Seven spin-polarized electrons on Haldane's sphere at 2l = 12 with V₁ repulsion

N = 7 spin-polarized electrons share the 13 orbitals of one Landau level on a sphere, a finite shell with l = 6. That is the value 2l = 2 N − 2 of the composite-fermion liquid ν = 1/2 state. With n_m the number of pairs of angular momentum 2l − m (m odd), and Haldane's pseudopotentials V_m as coefficients,
H = n₁.
Bound the ground-state energy E.

Bounds are rounded outwards (lower ones down, upper ones up), and the certificate's constant down. Gaps come from the printed numbers.

The 6 numbers n_m ≥ 0 sum to 21. Spread evenly over the pair states they give 6.192, the mean energy of all 1,716 states. The occupations 0111100001110 of the L_z orbitals give E ≤ 4.311. An unrestricted determinant (60 ms) gives E ≤ 4.001. The best vector in 94 occupation states (20 ms) gives E ≤ 3.230. Gaps to the best upper bound are given as shares of the 2.962 gained below that mean.

Minimizing ⟨H⟩ over mean n_m, under conditions that every state obeys, bounds E from below. The rank-k density multipole has the square G_k = 7 + 2 Σ R_k(m) n_m ≥ 0, where the 6j symbol in R_k(m) = 13(−1)^m{6 6 12−m; 6 6 k} makes it a polynomial in x = (12 − m)(13 − m)/84 − 1: R₁ = x, R₂ = (84 x² + x − 28)/55. The six holes form h_m = n_m − (1/13) w_m ≥ 0 pairs in a channel of w_m states, so n₁ ≥ 23/13, n₃ ≥ 19/13, n₅ ≥ 15/13 and so on.
The G_k with k ≤ 1 leave the bound at the trivial 0.
With G₁ and G₂ alone, the minimum 0.153 has n₁ = 2/13, n₃ = 16 and n₁₁ = 63/13, where R₂ ≈ 0, −0.500, 0.929 and G₁ = G₂ = 0. Dually, with rounded multipliers, every V_m ≥ 0.3405 + 1.1538 R₁ + 0.8462 R₂, and Σ R_k n_m ≥ −3.5, so E ≥ 21·0.3405 − 3.5·2.0000 ≥ 0.150.
With G₁, …, G₃ alone, the minimum 1.215 has n₁ = 62/51, n₃ = 527/39, n₇ ≈ 1.01 and n₉ ≈ 5.26, where R₃ ≈ −0.393, −0.143, 0.325, −0.269 and G₁ = G₂ = G₃ = 0. Dually, again with rounded multipliers, every V_m ≥ 0.4990 + 1.1732 R₁ + 1.0425 R₂ + 0.4314 R₃, so E ≥ 21·0.4990 − 3.5·2.6471 ≥ 1.214.
With G₁, …, G₆ alone, the minimum 1.252 has n₁ ≈ 1.25296, n₃ ≈ 13.37, n₇ ≈ 1.81, n₉ ≈ 3.79 and n₁₁ ≈ 0.778, where R₆ ≈ −0.204, −0.166, 0.172, −0.455, 0.500 and G₁ = G₂ = G₃ = G₆ = 0.
With G₁, …, G₈ alone, the minimum 1.730 has n₁ ≈ 1.73, n₃ ≈ 10.96, n₅ ≈ 4.21, n₉ ≈ 1.12 and n₁₁ ≈ 2.98, where R₈ ≈ −0.027, −0.305, −0.076, −0.188, 0.143 and G₁ = G₂ = G₇ = G₈ = 0.
Each row gives the bound, and the multipole that its minimum violates most, both from unrounded n_m.
conditions | E ≥ | gap | worst multipole | time
G_k, k ≤ 1 | 0.000 | 109% | G₂ = −10 | <1 ms
G_k, k ≤ 2 | 0.153 | 104% | G₇ = −8.7 | <1 ms
G_k, k ≤ 3 | 1.215 | 68% | G₈ = −2.9 | <1 ms
G_k, k ≤ 4 | 1.215 | 68% | G₈ = −2.9 | <1 ms
G_k, k ≤ 5 | 1.215 | 68% | G₈ = −2.9 | <1 ms
G_k, k ≤ 6 | 1.252 | 67% | G₇ = −2.4 | <1 ms
G_k, k ≤ 8 | 1.730 | 51% | all ≥ 0 | <1 ms
all G_k, holes | 1.852 | 47% | all ≥ 0 | 1 ms

A rounded certificate for the full linear program subtracts
0.498 G₁ + 0.292 G₂ + 0.147 G₇ + 0.216 G₈ + 0.143 h₇
from H, leaving the constant −7.95000 and pair energies ≥ 0.46590. So E ≥ 21·0.46590 − 7.95000 ≥ 1.833. The best trial state's excess of 1.397 over that sits, by unrounded values, in G₂ (29%), G₈ (24%), G₇ (22%), h₇ (14%) and G₁ (10%), with the other 1% in smaller terms. The unrounded certificate, which isn't printed, proves the stronger 1.852.

For cubic O, O†O + OO† has no three-body part, so it constrains the n_m too. Its positivity for O = a†a†a† (T1: 13 blocks up to 2×2, 20 ms) gives 2.591 (gap 22%). Adding O = a†a†a (T2: 17 blocks up to 6×6, 50 ms) gives 2.900 (gap 11%). In all, 2.900 ≤ E ≤ 3.230, with the lower bound from the run with T2, whose own certificate isn't printed.

The mean n_m at each optimum, and the structure factor from all the unrounded n_m (uncertified):
m | x | spread evenly | linear program | + T1, T2 | best trial
1 | 0.57 | 6.19 | 1.85 | 2.90 | 3.23
3 | 0.07 | 5.12 | 10.85 | 8.70 | 8.20
5 | −0.33 | 4.04 | 3.54 | 3.73 | 4.02
7 | −0.64 | 2.96 | 0.85 | 2.22 | 2.17
9 | −0.86 | 1.88 | 1.73 | 2.18 | 2.10
11 | −0.98 | 0.81 | 2.18 | 1.27 | 1.28
G_k/7 for k = 1, …, 12, linear program: 0, 0, 0.18, 2.24, 1.05, 0.58, 0, 0, 0.21, 0.54, 0.97, 0.24.
+ T1, T2: 0.00, 0.17, 0.48, 1.50, 1.05, 0.51, 0.22, 0.18, 0.34, 0.55, 0.62, 0.37.
Best trial: 0.04, 0.20, 0.50, 1.42, 0.93, 0.53, 0.29, 0.22, 0.33, 0.53, 0.63, 0.38.

With the same H and other fluxes:
2l | E ≥ | E ≤
10 | 5.181 | 5.182
11 | 3.723 | 4.153
12 | 2.900 | 3.230
13 | 2.175 | 2.525
The cusp E(11) + E(13) − 2E(12) lies between −0.562 and 0.878, which leaves its sign open.